The first electron miniband of a nonpolar ZnO/MgZnO superlattice with six layers in 7.4 nm

At zero in-plane momentum, an electron's envelope u(z) has H = −(d/dz) p (d/dz) + V, with p = (38.1/m) meV nm² for a relative mass m. These model layers repeat without end:

layer | material | d (nm) | V (meV) | m
1 | Mg0.3Zn0.7O | 1.2 | 420 | 0.3
2 | ZnO | 1.5 | 0 | 0.24
3 | Mg0.1Zn0.9O | 0.5 | 140 | 0.26
4 | Mg0.3Zn0.7O | 1.2 | 420 | 0.3
5 | ZnO | 1.5 | 0 | 0.24
6 | Mg0.1Zn0.9O | 1.5 | 140 | 0.26

Enclose miniband 1 for all Bloch vectors, in meV.

All bounds are rounded outwards (lower ones down, upper ones up). Widths, gaps and percentages come from the printed bounds.

A free (Neumann) cut lets u jump, so it can only lower the levels. A hard (Dirichlet) one forces u = 0, and can only raise them. Neither leaves any dependence on the Bloch vector. Cutting all six interfaces leaves boxes with levels V + p(jπ/d)², from j = 0 if free and j = 1 if hard. Here p ≈ 127.0, 158.75, 146.54, 127.0, 158.75, 146.54 and pπ²/d² ≈ 870.4, 696.4, 5785, 870.4, 696.4, 642.8. Rounded outwards, the free levels start 0, 0 and the hard ones 697, 697.

Cutting through the middles of layers 1 and 4 leaves two wells.

between layers | lowest free levels ≥ | lowest hard levels ≤
1 and 4 | 130.3 | 183.4
4 and 1 | 118.7, 320.0 | 148.1, 439.6

Sorted, these put miniband 1 in [118.7, 148.1] and miniband 2 above 130.3, which doesn't separate them.

Each level is certified by a count. A layer's solution with end values u and w gives ⟨H − E⟩ = a(u² + w²) − 2buw, where q = √(|E − V|/p), a = pq cot qd and b = pq/sin qd (hyperbolic if E < V). Adding these forms gives an exact Schur complement, a cyclic matrix in which neighbouring interfaces couple by −b (the last by +b if u is antiperiodic). So the levels below E number Σ ⌊qd/π⌋, over layers with E > V, plus that matrix's negative pivots (Wittrick–Williams).

By Floquet theory the bottom of miniband 1 is the first periodic level. At E = 123.8, with p and q unrounded in the later columns:

layer | E − V | q | qd | a | b
1 | −296.2 | 1.5272 | 1.833 | 204.143 | 63.693
2 | 123.8 | 0.8831 | 1.325 | 35.224 | 144.548
3 | −16.2 | 0.3325 | 0.166 | 295.772 | 291.731
4 | −296.2 | 1.5272 | 1.833 | 204.143 | 63.693
5 | 123.8 | 0.8831 | 1.325 | 35.224 | 144.548
6 | −16.2 | 0.3325 | 0.499 | 105.661 | 93.757

From the interface before layer 1, the diagonal is 309.804, 239.367, 330.996, 499.915, 239.367, 140.885 and the corner entry −93.757. These rounded entries have pivots 310, 226, 239, 143, 211, 0.28, of the same signs as the exact ones, so the count is 0 + 0 = 0 and the bottom is above 123.8.

The top of miniband 1 is the first antiperiodic level. At E = 131.5:

layer | E − V | q | qd | a | b
1 | −288.5 | 1.5072 | 1.809 | 201.979 | 64.468
2 | 131.5 | 0.9101 | 1.365 | 30.131 | 147.592
3 | −8.5 | 0.2408 | 0.120 | 294.492 | 292.370
4 | −288.5 | 1.5072 | 1.809 | 201.979 | 64.468
5 | 131.5 | 0.9101 | 1.365 | 30.131 | 147.592
6 | −8.5 | 0.2408 | 0.361 | 101.906 | 95.599

From the interface before layer 1, the diagonal is 303.885, 232.110, 324.623, 496.471, 232.110, 132.037 and the corner entry 95.599. These rounded entries have pivots 304, 218, 225, 116, 196, −0.060, of the same signs as the exact ones, so the count is 0 + 1 = 1 and the top is below 131.5.

Bisecting on the same count gives the levels for each choice of cut:

cut at | bottom ≥ | top ≤ | excess over the last row's width | time
every interface | 0 | 697 | 9071% | –
every barrier | 118.7 | 148.1 | 287% | 0.2 s
middle of layer 1 only | 123.73 | 131.96 | 8.3% | 92 ms on average
middle of layer 2 only | 119.0 | 132.1 | 72% | –
middle of layer 3 only | 90.4 | 133.1 | 462% | –
middle of layer 4 only | 119.7 | 141.9 | 192% | –
middle of layer 5 only | 103.5 | 151.9 | 537% | –
middle of layer 6 only | 101.4 | 148.4 | 518% | –
no cut | 123.88 | 131.48 | – | 72 ms

The free cut in layer 4 loses about 4.2 at the bottom. Adding γu² just after it and subtracting γu² just before it changes nothing in the uncut crystal, but makes the bound 122.61 at γ = 34, 123.88 at γ = 69 and 104.79 at γ = 140 meV nm. These γ are chosen from the uncut crystal's edge state, as about half, once and twice its p(du/dz)/u ≈ 68.6 there.

With no cut, the bottom is also at most 123.89 and the top at least 131.47, so the width lies in [7.58, 7.60]. Miniband 2 starts in [152.28, 152.29], so the gap above lies in [20.80, 20.82].